A few dressed operators in place of all of T1 and T2: 8 electrons in 6 orbitals of hydrogen thioperoxide with its O–H3 bond stretched to 2.20 Å

Hydrogen thioperoxide (H₂OS, SMILES OS), with its O–H3 bond stretched from 0.96 to 2.20 Å. Bond lengths in Å: O–S 1.66. We keep 8 electrons in 6 localized RHF/6-31G orbitals, and freeze the other 18. Filled in the mean field: 1 = s(O), 2 = σ(O–S), 3 = σ(O–H3), 4 = p(O). Empty: 5 = σ*(O–H3), 6 = σ*(O–S).

H = Σ h_pq E_pq + ½ Σ (pq|rs)(E_pq E_rs − δ_qr E_ps), where E_pq = a_p†a_q + b_p†b_q, and a and b annihilate up and down electrons. Our bounds are for this finite model, defined by these rounded integrals, with h_pq = h_qp, (pq|rs) = (qp|rs) = (rs|pq) and all others zero. Repulsion integrals under 10 were replaced by their mean field. All energies are in millihartree.
h11 = −5308, h22 = −4635, h33 = −3764, h44 = −4819, h55 = −3120, h66 = −3388, h12 = −438, h13 = −88, h15 = −29, h16 = −3, h23 = −84, h25 = 26, h26 = −1068, h34 = 3, h35 = −1260, h36 = −14, h56 = 33
(11|11) = 850, (11|22) = 559, (11|33) = 533, (11|44) = 748, (11|55) = 439, (11|66) = 491, (22|22) = 688, (22|33) = 439, (22|44) = 595, (22|55) = 372, (22|66) = 563, (33|33) = 493, (33|44) = 510, (33|55) = 456, (33|66) = 376, (44|44) = 781, (44|55) = 421, (44|66) = 503, (55|55) = 476, (55|66) = 330, (66|66) = 512
(12|12) = 46, (13|13) = 77, (14|14) = 137, (15|15) = 55, (16|16) = 52, (23|23) = 25, (24|24) = 42, (25|25) = 14, (26|26) = 160, (34|34) = 24, (35|35) = 197, (36|36) = 13, (45|45) = 16, (46|46) = 22, (56|56) = 12
(11|12) = −16, (11|13) = −17, (11|15) = −12, (11|16) = −61, (11|25) = −13, (11|26) = 202, (11|35) = 241, (11|56) = −22, (22|12) = 66, (22|16) = 54, (22|23) = 10, (22|26) = 114, (22|35) = 175, (22|36) = 12, (33|12) = 22, (33|13) = 25, (33|15) = 20, (33|23) = 17, (33|26) = 122, (33|35) = 85, (44|12) = 40, (44|23) = 13, (44|26) = 194, (44|35) = 221, (44|56) = −14, (55|12) = 16, (55|13) = 16, (55|15) = 18, (55|26) = 87, (66|12) = 34, (66|16) = 36, (66|26) = 66, (66|35) = 142
(12|16) = 44, (12|26) = 26, (12|35) = 17, (13|15) = 64, (13|23) = 22, (13|25) = 17, (13|56) = 10, (14|24) = 40, (14|46) = 17, (15|23) = 19, (15|25) = 14, (23|25) = 17, (23|26) = 10, (23|36) = 14, (23|56) = 14, (24|46) = 25, (25|36) = 11, (25|56) = 11, (26|35) = 82, (34|45) = 19, (36|56) = 10

Can we bound the energy E of the lowest singlet to within 0.3 with a few well-chosen sums of cubic operators? The variational 2-RDM (two-electron reduced density matrix) lower bound, or bootstrap, is a semidefinite program. Its unknowns are the one- and two-body moments (expectation values), and it minimizes ⟨H⟩ under conditions that the true state meets. The moments that it finds, the minimizer, need not be those of any state. They can be taken real, and averaged over spin rotations. We start with the sum rules ⟨N⟩ = 8, ⟨E_pq N⟩ = 8⟨E_pq⟩ and ⟨S²⟩ = 0, and with ⟨O†O⟩ ≥ 0 for every O that removes two electrons (the P condition), adds two (Q) or moves one (G). The three-index conditions T1 and T2 are large, so we impose them only on a few chosen operators, such as eigenvectors of their matrices at the current minimizer. Each can give a separate inequality, or a row of a small matrix, which covers their combinations too. At each step we try further conditions, shortlist them by their results, and from that list keep the cheapest that meets the target, or else the cheapest that gains at least half as much as the best.

For orbital 1, say, α1 = a1†a1, β1 = b1†b1, α1′ = 1 − α1, n1 = E11, m1 = 2 − n1, S1 is its spin, and z1 and d1 project on zero and double occupation. A configuration lists the number of electrons in each orbital. The upper bound comes from a trial state, here the lowest singlet eigenvector, at −21529.633. Its main configurations, with their weights rounded down, are 222200 78.6%, 220220 17.2%, 221210 1.4%, 202202 0.95%, 211211 0.52%, 200222 0.25%. Numbers are computed in floating point unless they are called proved. Proved bounds are rounded outwards. Unproved energies and gains can be off by 1 in their last digit, as we round them so that they add up. Working uses the printed numbers, an expectation value given without working uses the unrounded moments, and a 0 may be a small number rounded.

Step 1. P, Q and G give −21533.107, which leaves a gap of 3.474. We show a few of the moments, rounded, in units of 10⁻⁴. We mostly pick ones that differ a lot from the trial state's, or that a test below depends on.
moment | meaning | trial state | minimizer
d6 | σ*(O–S) doubly occupied | 145 | 176
m2n5 | holes in σ(O–S) times electrons in σ*(O–H3) | 176 | 280
m3n6 | holes in σ(O–H3) times electrons in σ*(O–S) | 210 | 309
n5n6 | electrons in σ*(O–H3) times electrons in σ*(O–S) | 199 | 329
E62² | a pair from σ(O–S) to σ*(O–S) | −2179 | −2297
E32E65 | electrons from σ(O–S) to σ(O–H3) and from σ*(O–H3) to σ*(O–S) | −690 | −949
E62E53 | electrons from σ(O–S) to σ*(O–S) and from σ(O–H3) to σ*(O–H3) | −1003 | −1301
Against the trial state, the minimizer changes the terms of H that move no electrons by +4.20. Among the others, it saves most on moving two electrons from σ(O–S) and σ(O–H3) to σ*(O–H3) and σ*(O–S) (−5.22), then a pair from σ(O–S) to σ*(O–S) (−1.88).

Erdahl's T1 condition is ⟨O†O + OO†⟩ ≥ 0 for any sum O of products of three annihilators. The three-body terms cancel. T2 is like T1, but for products of a creator followed by two annihilators.
We count one eigenvector for each spin multiplet, and mark the quartets with a star. T1's lowest eigenvalues are −59, −48, −42, −37, −30, −22, −19. T2's lowest eigenvalues are −102, −91, −88, −81, −75, −73, −63*. The lowest eigenvector of T2 begins 0.54 a6†b6a5 − 0.29 a6†a6b5 − 0.28 a6†a5b3 + 0.25 b6†b6b5 − 0.22 a5†b5a5. These terms carry 57% of its weight, and on their own give ⟨O†O + OO†⟩ = 153, so the small terms are what makes it negative.

To find the numbered tests, we scan thousands of simple three-index inequalities at the minimizer, and pick a few that it breaks, favouring short ones with a large estimated gain.

(1) This tests the amplitude for moving two electrons from σ(O–S) and σ*(O–H3) to σ(O–H3) and σ*(O–S) with the T2 operators u = b6†a2a6, v = b5†a3a6 and w = b6†a2a5, writing (u,v) for ⟨u†v + vu†⟩.
(u,u) = ⟨α2α6β6′ + α2′α6′β6⟩ = ⟨½ n6 − d6 + ⅔ S2·S6⟩ = ½(410) − 176 + ⅔(−31) ≈ 8.3
(v,v) = ⟨α3β5′α6 + α3′β5α6′⟩ = ⟨½ n6 + ¼ m3n5 − ¼ m3n6 − ¼ n5n6 + ⅓ S3·S5 + ⅓ S3·S6 + ⅓ S5·S6⟩ = ½(410) + ¼(7263) − ¼(309) − ¼(329) + ⅓(−126) + ⅓(24) + ⅓(−38) ≈ 1815
(w,w) = ⟨α2α5β6′ + α2′α5′β6⟩ = ⟨½ n5 − ¼ m2n5 + ¼ m2n6 − ¼ n5n6 + ⅓ S2·S5 + ⅓ S2·S6 + ⅓ S5·S6⟩ = ½(3791) − ¼(280) + ¼(670) − ¼(329) + ⅓(19) + ⅓(−31) + ⅓(−38) ≈ 1894
(u,v) = ⟨−a3†b6†b5a2⟩ = ⟨−⅓ E32E65 − ⅙ E62E35⟩ = −⅓(−949) − ⅙(731) = 194.5
(u,w) = ⟨a6†a5 − a6†a5α2′ − a6†a5β6⟩ = ⟨½ E65 − ½ E65n6 − ⅙ E65m2 − ⅙ E62E25⟩ = ½(225) − ½(15) − ⅙(−4) − ⅙(−9) ≈ 107
(v,w) = 0
For O = 19u − 2v − w, (O,O) = 361(8.3) + 4(1815) + 1894 − 76(194.5) − 38(107) + 4(0) ≈ −6698, which is impossible. The trial state gives 2860. Mixing in 6698/9558 ≈ 70% of the trial state would repair it, so alone it can close at most that much of the gap.

T2′ extends T2 by letting each of its two squares add its own single annihilators, on any of the same orbitals, to O. Three sets in braces give the orbitals for each of O's three factors. Eigenvectors halfway to the trial state are taken at the mean of its moments and the minimizer's. Hastings's perturbative operators are [T, a_p] for empty p and [T†, a_p] for filled p, where T = ½ Σ (pi|qj) E_pi E_qj/(ε_i + ε_j − ε_p − ε_q), over filled i, j and empty p, q, has the double excitations of first-order perturbation theory, and ε is the diagonal of the Fock matrix.
A condition's cost is its number of Lagrange multipliers: one for an equation or inequality, and r(r + 1)/2 for each spin block with r rows, which makes 2034 for P, Q and G. Its gain is the rise in the bound when we add it and solve again.
To search for good orbitals for a type of condition, we estimate the gains of many choices, solve with up to three of the most promising, and list the best. Other candidates may just take the orbitals of a numbered test. In all we solve with 14 conditions, and list 12.
condition | cost | gain
lowest T2 eigenvector | 1 | 0.614
(1) alone | 1 | 0.288
5 lowest T1 eigenvectors as separate inequalities | 5 | 0.646
5 lowest T2 eigenvectors as separate inequalities | 5 | 0.903
10 lowest T1 eigenvectors as separate inequalities | 10 | 0.660
10 lowest T2 eigenvectors as separate inequalities | 10 | 0.922
5 lowest T1 eigenvectors as one matrix | 15 | 0.797
5 lowest T1 eigenvectors halfway to the trial state as one matrix | 15 | 0.824
5 lowest T2 eigenvectors as one matrix | 15 | 0.993
T2 on {2}†{3,5}{5,6} | 34 | 0.046
T2′ on the commutators [H, a_p] | 171 | 0.000
T2′ on the perturbative operators | 171 | 0.013
We keep the lowest T2 eigenvector, and the gap falls to 2.860.

Step 2.
moment | meaning | trial state | minimizer
d6 | σ*(O–S) doubly occupied | 145 | 162
m4 | holes in p(O) | 10 | 55
n5n6 | electrons in σ*(O–H3) times electrons in σ*(O–S) | 199 | 344
S2·S6 | spin correlation of σ(O–S) and σ*(O–S) | −23 | −33
E62E53 | electrons from σ(O–S) to σ*(O–S) and from σ(O–H3) to σ*(O–H3) | −1003 | −1284

T1's lowest eigenvalues are −54, −43, −34, −23, −16, −15, −12. T2's lowest eigenvalues are −85, −81, −72, −67, −66, −59*, −56. The lowest eigenvector of T2 begins 0.33 a6†b6a5 + 0.30 a6†a5b3 − 0.28 a5†b5a5 − 0.24 a6†a6b5 − 0.23 a5†b6a3. These terms carry 39% of its weight, and on their own give ⟨O†O + OO†⟩ = 262.

(2) This tests the amplitude for moving two electrons from σ(O–S) and σ*(O–H3) to σ(O–H3) and σ*(O–S) with the T2 operators u = b6†a5a6, v = b2†a2a5 and w = b2†a3a6.
(u,u) = ⟨α5α6β6′ + α5′α6′β6⟩ = ⟨½ n6 − d6 + ⅔ S5·S6⟩ = ½(399) − 162 + ⅔(−50) ≈ 4.2
(v,v) = ⟨α2β2′α5 + α2′β2α5′⟩ = ⟨½ m2 − z2 + ⅔ S2·S5⟩ = ½(343) − 138 + ⅔(17) ≈ 45
(w,w) = ⟨β2′α3α6 + β2α3′α6′⟩ = ⟨½ m3 − ¼ m2m3 + ¼ m2n6 − ¼ m3n6 + ⅓ S2·S3 + ⅓ S2·S6 + ⅓ S3·S6⟩ = ½(3723) − ¼(236) + ¼(637) − ¼(297) + ⅓(−30) + ⅓(−33) + ⅓(23) ≈ 1874
(u,v) = ⟨a2†b6†b2a6⟩ = ⟨−⅔ S2·S6⟩ = −⅔(−33) = 22
(u,w) = ⟨−a3†b6†b2a5⟩ = ⟨−⅙ E32E65 − ⅓ E62E35⟩ = −⅙(−890) − ⅓(718) = −91
(v,w) = ⟨a3†a6†a5a2⟩ = ⟨⅙ E32E65 − ⅙ E62E35⟩ = ⅙(−890) − ⅙(718) = −268
For O = 18u − 13v − w, (O,O) = 324(4.2) + 169(45) + 1874 − 468(22) − 36(−91) + 26(−268) ≈ −3148, which is impossible. The trial state gives 2015.

We solve with 12 conditions, and list 10.
condition | cost | gain
lowest T1 eigenvector | 1 | 0.208
5 lowest T1 eigenvectors as separate inequalities | 5 | 0.324
5 lowest T2 eigenvectors as separate inequalities | 5 | 0.437
(2) with any coefficients | 6 | 0.099
10 lowest T2 eigenvectors as separate inequalities | 10 | 0.486
5 lowest T1 eigenvectors as one matrix | 15 | 0.397
5 lowest T1 eigenvectors halfway to the trial state as one matrix | 15 | 0.431
5 lowest T2 eigenvectors as one matrix | 15 | 0.494
5 lowest T2 eigenvectors in one matrix with those kept | 21 | 0.550
T2 on {2}†{3,5}{3,5,6} | 42 | 0.020
We keep the 5 lowest T2 eigenvectors as separate inequalities, and the gap falls to 2.423.

Step 3.
moment | meaning | trial state | minimizer
m4 | holes in p(O) | 10 | 48
z4 | p(O) empty | 3 | 10
S4·S5 | spin correlation of p(O) and σ*(O–H3) | −1 | −22
E53 | an electron from σ(O–H3) to σ*(O–H3) | −782 | −777
E62E53 | electrons from σ(O–S) to σ*(O–S) and from σ(O–H3) to σ*(O–H3) | −1003 | −1255

T1's lowest eigenvalues are −25, −23, −18, −10, −7.9, −5.6, −3.3. T2's lowest eigenvalues are −47, −40, −38, −35, −32, −31, −28*. The lowest eigenvector of T2 begins 0.52 a3†a5b3 − 0.27 a3†b5a3 + 0.25 b3†b5b3 + 0.24 a5†b5a5 − 0.24 a5†b5a3. These terms carry 52% of its weight, and on their own give ⟨O†O + OO†⟩ = 217.

(3) This tests the amplitude for moving an electron from σ(O–H3) to σ*(O–H3) with the T2 operators u = b4†a4a5 and v = b4†a3a4.
(u,u) = ⟨α4β4′α5 + α4′β4α5′⟩ = ⟨½ m4 − z4 + ⅔ S4·S5⟩ = ½(48) − 10 + ⅔(−22) ≈ −0.7, which is already impossible
(v,v) = ⟨α3α4β4′ + α3′α4′β4⟩ = ⟨½ m4 − z4 + ⅔ S3·S4⟩ = ½(48) − 10 + ⅔(−8) ≈ 8.7
(u,v) = ⟨a5†a3α4′ − a5†a3β4′⟩ = ⟨−⅙ E53m4 + ⅓ E54E43⟩ = −⅙(23) + ⅓(−17) = −9.5
For O = 2u + v, (O,O) = 4(−0.7) + 8.7 + 4(−9.5) ≈ −32, which is impossible. The trial state gives 0.4.

We solve with 13 conditions, and list 11.
condition | cost | gain
lowest T1 eigenvector | 1 | 0.091
(3) alone | 1 | 0.062
5 lowest T1 eigenvectors as separate inequalities | 5 | 0.124
5 lowest T2 eigenvectors as separate inequalities | 5 | 0.154
5 lowest T1 eigenvectors as one matrix | 15 | 0.218
5 lowest T1 eigenvectors halfway to the trial state as one matrix | 15 | 0.224
5 lowest T2 eigenvectors as one matrix | 15 | 0.204
5 lowest T2 eigenvectors halfway to the trial state as one matrix | 15 | 0.244
T1 on {2,6}{3,5}{3,5} | 39 | 0.053
5 lowest T2 eigenvectors in one matrix with those kept | 66 | 0.530
T2′ on the perturbative operators | 171 | 0.010
We keep the 5 lowest T2 eigenvectors in one matrix with those kept, and the gap falls to 1.893.

Step 4.
moment | meaning | trial state | minimizer
m4 | holes in p(O) | 10 | 40
z4 | p(O) empty | 3 | 9
S4·S5 | spin correlation of p(O) and σ*(O–H3) | −1 | −16
E53 | an electron from σ(O–H3) to σ*(O–H3) | −782 | −796
E62² | a pair from σ(O–S) to σ*(O–S) | −2179 | −2236
Against the trial state, the minimizer changes the terms of H that move no electrons by +3.26. Among the others, it saves most on moving an electron from σ(O–H3) to σ*(O–H3) (−1.68), then a pair from σ(O–S) to σ*(O–S) (−0.91), then two electrons from σ(O–S) and σ(O–H3) to σ*(O–H3) and σ*(O–S) (−0.66).

T1's lowest eigenvalues are −13, −11, −6.9, −5.3, −4.1, −2.1, −1.9. T2's lowest eigenvalues are −21, −19, −18, −15, −15, −14, −14. The lowest eigenvector of T2 begins 0.29 a5†a5b3 − 0.27 a3†b5a3 + 0.26 a3†b5a5 − 0.25 b6†b6b2 − 0.22 a6†a6b2. These terms carry 34% of its weight, and on their own give ⟨O†O + OO†⟩ = 827.

(4) This tests the amplitude for moving an electron from σ(O–H3) to σ*(O–H3) with the T2 operators u = b4†a3a4 and v = b4†a4a5.
(u,u) = ⟨α3α4β4′ + α3′α4′β4⟩ = ⟨½ m4 − z4 + ⅔ S3·S4⟩ = ½(40) − 9 + ⅔(−9) = 5
(v,v) = ⟨α4β4′α5 + α4′β4α5′⟩ = ⟨½ m4 − z4 + ⅔ S4·S5⟩ = ½(40) − 9 + ⅔(−16) ≈ 0.3
(u,v) = ⟨a5†a3α4′ − a5†a3β4′⟩ = ⟨−⅙ E53m4 + ⅓ E54E43⟩ = −⅙(19) + ⅓(−16) = −8.5
For O = u + v, (O,O) = 5 + 0.3 + 2(−8.5) = −11.7, which is impossible. The trial state gives 0.1.

condition | cost | gain
lowest T1 eigenvector | 1 | 0.126
(4) with any coefficients | 3 | 0.075
5 lowest T1 eigenvectors as separate inequalities | 5 | 0.176
5 lowest T2 eigenvectors as separate inequalities | 5 | 0.307
5 lowest T1 eigenvectors as one matrix | 15 | 0.378
5 lowest T1 eigenvectors halfway to the trial state as one matrix | 15 | 0.401
5 lowest T2 eigenvectors as one matrix | 15 | 0.361
5 lowest T2 eigenvectors halfway to the trial state as one matrix | 15 | 0.396
5 lowest T2 eigenvectors in one matrix with those kept | 136 | 0.516
We keep the 5 lowest T2 eigenvectors as separate inequalities, and the gap falls to 1.586.

Step 5.
moment | meaning | trial state | minimizer
m4 | holes in p(O) | 10 | 39
z4 | p(O) empty | 3 | 9
S4·S5 | spin correlation of p(O) and σ*(O–H3) | −1 | −14
E53 | an electron from σ(O–H3) to σ*(O–H3) | −782 | −763
E52E63 | electrons from σ(O–S) to σ*(O–H3) and from σ(O–H3) to σ*(O–S) | −246 | −191

T1's lowest eigenvalues are −11, −11, −8.4, −6.3, −3.9, −3.2, −0.9. T2's lowest eigenvalues are −19, −17, −15, −15, −13*, −13, −13. The lowest eigenvector of T2 begins 0.38 a3†a6b3 − 0.23 a3†b6a3 + 0.23 a6†b6a6 + 0.20 a3†a6b2 + 0.18 b3†b5b3. These terms carry 32% of its weight, and on their own give ⟨O†O + OO†⟩ = 699.

(5) This tests the amplitude for moving an electron from σ(O–H3) to σ*(O–H3) with the T2 operators u = b4†a4a5, v = b4†a3a4 and w = b4†a4a6.
(u,u) = ⟨α4β4′α5 + α4′β4α5′⟩ = ⟨½ m4 − z4 + ⅔ S4·S5⟩ = ½(39) − 9 + ⅔(−14) ≈ 1.2
(v,v) = ⟨α3α4β4′ + α3′α4′β4⟩ = ⟨½ m4 − z4 + ⅔ S3·S4⟩ = ½(39) − 9 + ⅔(−9) = 4.5
(w,w) = ⟨α4β4′α6 + α4′β4α6′⟩ = ⟨½ m4 − z4 + ⅔ S4·S6⟩ = ½(39) − 9 + ⅔(3) = 12.5
(u,v) = ⟨a5†a3α4′ − a5†a3β4′⟩ = ⟨−⅙ E53m4 + ⅓ E54E43⟩ = −⅙(19) + ⅓(−13) = −7.5
(u,w) = ⟨−a6†a5α4′ + a6†a5β4′⟩ = ⟨⅙ E65m4 − ⅓ E64E45⟩ = ⅙(1) − ⅓(5) = −1.5
(v,w) = ⟨a6†a3α4′ − a6†a3β4′⟩ = ⟨−⅙ E63m4 + ⅓ E64E43⟩ = −⅙(0) + ⅓(−2) ≈ −0.7
For O = 5u + 4v + w, (O,O) = 25(1.2) + 16(4.5) + 12.5 + 40(−7.5) + 10(−1.5) + 8(−0.7) ≈ −206, which is impossible. The trial state gives 1.

condition | cost | gain
lowest T1 eigenvector | 1 | 0.063
lowest T2 eigenvector | 1 | 0.029
(5) alone | 1 | 0.049
5 lowest T1 eigenvectors as separate inequalities | 5 | 0.140
5 lowest T2 eigenvectors as separate inequalities | 5 | 0.135
5 lowest T2 eigenvectors as one matrix | 11 | 0.188
5 lowest T1 eigenvectors as one matrix | 15 | 0.234
5 lowest T1 eigenvectors halfway to the trial state as one matrix | 15 | 0.287
5 lowest T2 eigenvectors in one matrix with those kept | 211 | 0.440
We keep the 5 lowest T1 eigenvectors halfway to the trial state as one matrix, and the gap falls to 1.299.

Step 6. The unit is now 10⁻⁵.
moment | meaning | trial state | minimizer
m4 | holes in p(O) | 95 | 228
z4 | p(O) empty | 33 | 60
S4·S5 | spin correlation of p(O) and σ*(O–H3) | −14 | −74
E21 | an electron from s(O) to σ(O–S) | 816 | 941
E53 | an electron from σ(O–H3) to σ*(O–H3) | −7820 | −7547

T1's lowest eigenvalues are −91, −70, −61, −48, −17, −14, −4.7. T2's lowest eigenvalues are −161, −143, −134, −123, −113*, −111, −109. The lowest eigenvector of T2 begins 0.34 a3†a5b3 − 0.24 a5†b5a3 + 0.24 b2†b5b3 + 0.21 a6†b6a6 + 0.20 a5†b5a5. These terms carry 31% of its weight, and on their own give ⟨O†O + OO†⟩ = 971.

(6) This tests the amplitude for moving an electron from σ(O–H3) to σ*(O–H3) with the T2 operators u = b4†a4a5, v = b4†a3a4 and w = b4†a3a5.
(u,u) = ⟨α4β4′α5 + α4′β4α5′⟩ = ⟨½ m4 − z4 + ⅔ S4·S5⟩ = 5
(v,v) = ⟨α3α4β4′ + α3′α4′β4⟩ = ⟨½ m4 − z4 + ⅔ S3·S4⟩ = 26
(w,w) = ⟨α3β4′α5 + α3′β4α5′⟩ = ⟨½ m3 − ¼ m3m4 − ¼ m3n5 + ¼ m4n5 + ⅓ S3·S4 + ⅓ S3·S5 + ⅓ S4·S5⟩ = 140
(u,v) = ⟨a5†a3α4′ − a5†a3β4′⟩ = ⟨−⅙ E53m4 + ⅓ E54E43⟩ = −37
(u,w) = ⟨−a4†a3 + a4†a3β4′ + a4†a3α5⟩ = ⟨−½ E43 + ½ m4E43 + ⅙ E43n5 − ⅙ E53E45⟩ = 8
(v,w) = ⟨−a5†a4α3′ + a5†a4β4′⟩ = ⟨½ E54m4 − ⅙ E54m3 − ⅙ E53E34⟩ = 8
For O = 6u + 5v − w, (O,O) = 36(5) + 25(26) + 140 + 60(−37) − 12(8) − 10(8) = −1426, which is impossible. The trial state gives 117.

condition | cost | gain
lowest T1 eigenvector | 1 | 0.020
lowest T2 eigenvector | 1 | 0.060
5 lowest T1 eigenvectors as separate inequalities | 5 | 0.047
5 lowest T2 eigenvectors as separate inequalities | 5 | 0.071
(6) with any coefficients | 6 | 0.017
5 lowest T2 eigenvectors as one matrix | 11 | 0.097
5 lowest T1 eigenvectors as one matrix | 15 | 0.072
T2 on {2,6}†{5}{2,6} | 46 | 0.000
5 lowest T1 eigenvectors in one matrix with those kept | 55 | 0.113
5 lowest T2 eigenvectors in one matrix with those kept | 211 | 0.279
We keep the 5 lowest T2 eigenvectors in one matrix with those kept, and the gap falls to 1.020.

We stop here, at our limit of six steps.

These six additions cost 303, and fall short of the target. Leaving out each addition in turn would lose 0.000, 0.000, 0.000, 0.000, 0.243 and 0.279. For comparison, P, Q and G would leave 1.427 with all of T1 at a cost of 2695, or 0.126 with all of T2′ at a cost of 30201.

For the conditions that we kept, the Lagrange multipliers write H as a constant plus terms with nonnegative expectation values (a sum-of-squares certificate, too long to print). Rounding them and the trial state, checking in exact arithmetic and rounding the result outwards proves −21530.654 ≤ E ≤ −21529.633.
Evaluating the certificate in the trial state shows where the remaining gap is, rounded so as to add up: 0.019 in P, 0.269 in Q, 0.400 in G, 0.049 in step 5's addition and 0.283 in step 6's addition. The other conditions have under 0.001 each.